Three protons in the 0g9/2 shell with a Gaussian force: bounds on the lowest I = 9/2 level

Three protons occupy one j = 9/2 orbit, a finite basis of 10 states, as in the simplest model of ⁹³Tc on a ⁹⁰Zr core. In MeV,
H = −2 n₀ − 0.64 n₂ − 0.18 n₄ + 0.02 n₆ + 0.17 n₈,
where n_J counts the pairs of angular momentum J = 0, 2, …, 8. The pair energies come, scaled and rounded, from an attraction ∝ exp(−r²/μ²) in even partial waves, and a repulsion half as strong in odd ones, with μ = 1 in units of the oscillator length. Bound E, the lowest of the two levels with total spin I = 9/2.

Bounds are rounded outwards (lower ones down, upper ones up), and the certificate's collected terms down. Gaps and percentages come from the printed numbers.

⟨H⟩ depends only on the mean n_J ≥ 0, so minimizing it under any conditions that every state obeys bounds E from below. There are 3·2/2 = 3 pairs, so E ≥ 3·(−2) = −6. Written as a sum over pairs, I² fixes X = 6 n₂ + 20 n₄ + 42 n₆ + 72 n₈ at I(I + 1) + 3·1·j(j + 1) = 99/4 + 297/4 = 99. These sum rules give −3.017, at n₀ = 13/8 and n₈ = 11/8.

The square of the rank-k multipole operator (k = 2, …, 9) can't be negative. Recoupled into pairs, it is G_k = 3 + 2 Σ R_k(J) n_J ≥ 0, with R_k(J) = −10{9/2 9/2 J; 9/2 9/2 k} (a 6j symbol). With v particles unpaired (the seniority), the quasi-spin Casimir gives n₀ = (3 − v)(9 − v)/20. The levels divide into 1 with v = 1 and 1 with v = 3, so n₀ ≤ 4/5.

Of these 9 inequalities the minimum violates five. Each step imposes the violated one that raises the bound most. Only the closest runners-up are named, and bounds come from the unrounded minima.
1. Imposing n₀ ≤ 4/5 gives E ≥ −1.955, at n₀ = 4/5, n₂ = 9/10 and n₈ = 13/10. In its place, G₃ (which was −1.6) would give −2.339, G₅ (which was −0.90) would give −2.582 and G₉ (which was −0.25) would give −2.784.
2. G₃ = 3 − (858 n₀ + 299 n₂ − 347 n₄ − 160 n₆ + 420 n₈)/429 is −0.5 there. Imposing G₃ ≥ 0 gives E ≥ −1.866, at n₀ = 4/5, n₂ = 5/7, n₆ ≈ 0.409 and n₈ ≈ 1.08.
Now all 9 hold. For a certificate, subtract the conditions with rounded multipliers, collect terms, and give all 3 pairs the lowest coefficient:
H ≥ H − 1.05 (4/5 − n₀) − 0.178 G₃ − 0.013 (X − 99)
≥ −0.0870 − 0.5940 n₀ − 0.5940 n₂ − 0.5840 n₄ − 0.5924 n₆ − 0.5918 n₈
≥ −0.0870 − 3·0.5940 ≥ −1.869. The unrounded certificate, which isn't printed, proves the stronger −1.866.
Leaving out one group at a time, the linear program falls to −2.295 without seniority and to −1.955 without the odd-rank G_k, and can spare the even-rank G_k.

Trial states in this sector bound E from above. One of greatest G₂, with n_J ≈ 0.75, 0.17, 0.86, 0.23, 0.98, gives E ≤ −1.592. The best I = 9/2 vector in 7 determinants (4 ms), with n_J ≈ 0.80, 0.25, 0.44, 0.66, 0.85, gives E ≤ −1.683. (The state of seniority 1 does as well, to three decimals.) The best vector's excess of 0.186 MeV over −1.869 comes from the certificate's terms (multiplier times value in the unrounded state), led by 0.178·1.00 for G₃ (96%) and 0.01·0.443 for n₄ (2%).

For O of the form a†a†a† (T1) or a†a†a (T2), the three-body terms of O†O + OO† ≥ 0 cancel, which leaves 22 matrix conditions on the n_J, of size ≤ 5. Step 2 violates four, above all T2 at rank 3/2. That one implies −96 n₀ − 3 n₂ + 261 n₄ + 155 n₆ − 43 n₈ ≥ 0, where step 2 has −62, and this cut alone gives −1.812. With all 22, a minimum (uncertified) has n_J ≈ 0.80, 0.53, 0.24, 0.41, 1.03.
conditions | E ≥ | gap | time
sum rules | −3.017 | 93% | <1 ms
linear program | −1.866 | 13% | <1 ms
+ T1 | −1.866 | 13% | 20 ms
+ T2 | −1.797 | 7.9% | 30 ms
Gaps to the upper bound are shares of the 1.438 MeV of binding below −0.245, the mean energy of all states. So −1.797 ≤ E ≤ −1.683 MeV, with the lower bound from the T2 row, whose own certificate isn't printed.

Nearby spins have these numbers of levels, two lower bounds and upper bound.
I | levels | linear program | + T1, T2 | E ≤
3/2 | 1 | −1.19 | −1.03 | −0.37
5/2 | 1 | −1.13 | −1.03 | −0.60
7/2 | 1 | −1.04 | −0.96 | −0.91
9/2 | 2 | −1.87 | −1.80 | −1.68
11/2 | 1 | −0.80 | −0.72 | −0.37
13/2 | 1 | −0.64 | −0.55 | −0.40
15/2 | 1 | −0.45 | −0.36 | 0.09
17/2 | 1 | −0.24 | −0.13 | 0.13
The ground state lies at or below −1.68. Run on all 9 possible spins, listed or not, the linear program proves that it has I = 9/2, the least bound among the rest being −1.19 at I = 3/2.